Enclosing the natural occupation numbers of HSiF

HSiF lies in the yz plane, with z pointing from Si to F and H on the +y side. It has Si–H = 1.55 Å, Si–F = 1.64 Å and ∠HSiF = 97°. Ĥ is the Coulomb Hamiltonian of 12 electrons (12 more are frozen) in 9 orbitals: 6a′² 7a′² 8a′² 2a″² 9a′² 10a′² of Hartree–Fock (RHF) in cc-pVDZ, and the 3 virtual combinations closest to the STO-3G space. Its rounded integrals define a finite-basis problem, not the continuum one. Energies are in mEh, with totals counted from E(RHF) = −388.948 Eh. The Fock levels are 6a′ −1576 (91% on F), 7a′ −745 (66% on F), 8a′ −658 (90% on F), 2a″ −641 (95% on F), 9a′ −561 (40% on Si), 10a′ −352 (73% on Si), 3a″ 128 (95% on Si), 11a′ 366 (80% on Si) and 12a′ 451 (62% on Si). Percentages are uncertified weights of orbitals on atoms and, below, of vectors in excitations i → a of the RHF determinant (only the largest are listed).

ψ is the lowest of 1316 ¹A′ states (in Cs), and n₁ ≥ … ≥ n₉ are the eigenvalues of its spin-summed one-electron density matrix. Given sharp floors L under its energy and β under the next level, bound them from the energies E and occupations of trial states φ: configuration interaction truncated by excitation rank. Bounds are rounded outwards. Widths are taken from the printed bounds; other table entries, intermediate steps and diagnostics use unrounded values.

As an exception, sums of occupations come from their rounded bounds. The margin (±) from Weyl's inequality is rounded up.

The second ¹A′ level (46% 10a′ → 11a′), rounded down, is β = 362. A verified Cholesky factorization of Ĥ − β plus a rank-one term proves that only ψ lies below it (this step needs the whole matrix, and is not timed below). A converged Temple bound gives L ≈ −44.748. By Eckart, the angle between φ and ψ has sin²θ ≤ (E − L)/(β − L). Half of any orbital's occupation is a probability, sin²α, and no measurement separates two states by more than their angle, so α moves by at most θ. By min–max this holds for each n_k.

CISD lies 1.9892 above L, so θ ≤ arcsin √(1.9892/406.748) ≈ 0.06999. Its n₇ = 0.0337 has α = 0.1303, so ψ's lies between 2 sin²(0.1303 − θ) and 2 sin²(0.1303 + θ), in [0.007, 0.080]. Its n₆ = 1.9630 has α = 1.4344, so ψ's lies between 2 sin²(1.4344 − θ) and 2 sin²(1.4344 + θ), in [1.916, 1.992]. Weyl's inequality with the trace distance gives only n₇ = 0.0337 ± 0.140, which does not even prove it positive. The last column divides by the uncertified true n₇ = 0.0384.
φ | dimension | ms to find φ | E − L | θ ≤ | true θ (uncertified) | n₆ of φ | of ψ | n₇ of φ | of ψ | width/n₇
RHF | 1 | <0.1 | 44.7 | 0.339 | 0.21 | 2 | [1.779, 2] | 0 | [0, 0.221] | 5.8
CISD | 106 | 1 | 1.99 | 0.0700 | 0.031 | 1.9630 | [1.916, 1.992] | 0.0337 | [0.007, 0.080] | 1.9
CISDT | 396 | 12 | 0.876 | 0.0465 | 0.021 | 1.9625 | [1.933, 1.984] | 0.0355 | [0.015, 0.065] | 1.3
CISDTQ | 891 | 110 | 0.0194 | 0.00691 | 0.0024 | 1.9595 | [1.9555, 1.9634] | 0.0383 | [0.0346, 0.0422] | 0.20
CISDTQ5 | 1216 | 270 | 0.00319 | 0.00281 | 0.00094 | 1.9595 | [1.9578, 1.9611] | 0.0383 | [0.0368, 0.0399] | 0.081

With CISDTQ5's θ ≤ 0.00281:
occupation | φ's natural orbital | in φ | α | in ψ
n₁ | 85% 6a′ | 1.9999 | 1.5635 | [1.99979, 1.99997]
n₂ | 94% 8a′ | 1.9985 | 1.5430 | [1.99812, 1.99875]
n₃ | 100% 2a″ | 1.9926 | 1.5098 | [1.9918, 1.9933]
n₄ | 80% 7a′ | 1.9880 | 1.4931 | [1.9870, 1.9889]
n₅ | 70% 9a′ | 1.9805 | 1.4718 | [1.9793, 1.9816]
n₆ | 76% 10a′ | 1.9595 | 1.4280 | [1.9578, 1.9611]
n₇ | 100% 3a″ | 0.0383 | 0.1389 | [0.0368, 0.0399]
n₈ | 69% 12a′ | 0.0236 | 0.1090 | [0.0224, 0.0249]
n₉ | 69% 11a′ | 0.0192 | 0.0981 | [0.0181, 0.0203]

The weak occupations, from n₇ on, add up to [0.0773, 0.0851], while 12 less the others gives [0.0763, 0.0862]. Between 0.02 and 1.98, a common rule for choosing active orbitals, lie n₆ to n₈, and n₅ and n₉ remain undecided. Lowering L by 0.1 would widen n₇ to [0.030, 0.048], by 1 to [0.015, 0.071] and by 10 to [0, 0.169].

Varying ∠HSiF, with new orbitals, CISDTQ5 gives:
∠HSiF | E − L | β − L | θ ≤ | n₆ of φ | of ψ | n₇ of φ | of ψ
90° | 0.00318 | 403 | 0.00282 | 1.9604 (10a′) | [1.9588, 1.9620] | 0.0372 (3a″) | [0.0356, 0.0387]
97° | 0.00319 | 407 | 0.00281 | 1.9595 (10a′) | [1.9578, 1.9611] | 0.0383 (3a″) | [0.0368, 0.0399]
120° | 0.00372 | 360 | 0.00322 | 1.9537 (10a′) | [1.9517, 1.9556] | 0.0447 (3a″) | [0.0428, 0.0467]
140° | 0.00477 | 261 | 0.00428 | 1.9420 (10a′) | [1.9390, 1.9449] | 0.0556 (3a″) | [0.0528, 0.0585]
160° | 0.00547 | 159 | 0.00587 | 1.9087 (10a′) | [1.9037, 1.9136] | 0.0802 (3a″) | [0.0756, 0.0849]